Glauber dynamics of the Ising antiferromagnet in a field on the cubic lattice

Every site of the cubic lattice (each site has 6 neighbours) has a spin + or −. A configuration's weight has a factor 2/3 per bond with equal spins and 3 per +. At rate 1 each site is redrawn given the rest. Bound the generator's least nonzero decay rate Δ, for all large periodic systems whose sides are multiples of 6 cells.

All bounds and ranges are rounded outwards (lower limits down, upper ones up).

Dobrushin's bound. A one-site difference between two coupled copies heals at rate 1. It spreads to a neighbour no faster than its influence, the total variation by which it changes that neighbour's law. So Δ ≥ 1 − Σ influence. Throughout, outside neighbours are treated as independent, even if shared or adjacent, which only adds cases. A site's law, as one neighbour (the partner) changes, with one row for each value of its odds:
other neighbours | odds +:− without the partner | P(+) if the partner is +, − | influence (decimals rounded up)
+++++ | 32:81 | 64/307, 16/43 | 0.1637
++++− | 8:9 | 16/43, 4/7 | 60/301
+++−− | 2:1 | 4/7, 3/4 | 5/28
++−−− | 9:2 | 3/4, 27/31 | 15/124
+−−−− | 81:8 | 27/31, 243/259 | 540/8029
−−−−− | 729:32 | 243/259, 2187/2251 | 0.0334
Here 1 − (6·60/301) is about −0.20, so it fails.

Pairs. Minus the generator is a sum H of projectors hₓ = 1 − (conditional average over site x), which commute unless adjacent, so H² ≥ H + Σ{h,h′} over bonds. Also {h,h′} ≥ −c(h + h′), with c the two sites' maximal correlation given the rest. The largest distinct values:
their odds without each other | joint weights | c²
8:9, 8:9 | [[64,108], [108,81]] | 6480²/(172·189·172·189) = 3600/90601
So the largest c equals the largest influence, and this gains nothing on Dobrushin.

Clusters. A semidefinite program shares the products in H² among the bonds and the connected sets of k sites, so that each set's Σb{h,h′} + Σah is ≥ 0 for every boundary. Then Δ ≥ 1 − Σa, summed over the sets that contain a site.
k | shapes | boundary cases | Δ ≥ (each a constant) | Δ ≥ (each a depends on the neighbours) | unknowns in the latter | seconds
2 | 1 | 21 | fails (≈ −0.20) | fails (≈ −0.039) | 12 | 0.03
3 | 1 | 126 | fails (≈ −0.16) | fails (≈ −0.013) | 41 | 0.2
4 | 3 | 830 | fails (≈ −0.14) | none | 95 | 7

Upper bound. Δ ≤ ⟨H²⟩/⟨H⟩ for any test function. Take Σεₓuₓ, with u = 1, −1 on +, − and ε alternating in sign. With dₓ = hₓuₓ, the ratio is 1 + 2Σ_bonds Re(ε*ε′)⟨dd′⟩/Σ_sites |ε|²⟨d²⟩. Each average lies between its extremes over all boundary conditions of a surrounding patch:
patch | ⟨d²⟩ | ⟨dd′⟩ | Δ ≤
12 sites (0.03 s) | 0.359 to 0.892 | 0.056 to 0.166 | 0.624
14 sites (0.05 s) | 0.367 to 0.881 | 0.057 to 0.164 | 0.612
20 sites (1 s) | 0.389 to 0.859 | 0.062 to 0.157 | 0.567
Per cell, the last is 1 + (−6·0.062)/(0.859). So Δ ≤ 0.567, and none of these lower bounds is positive.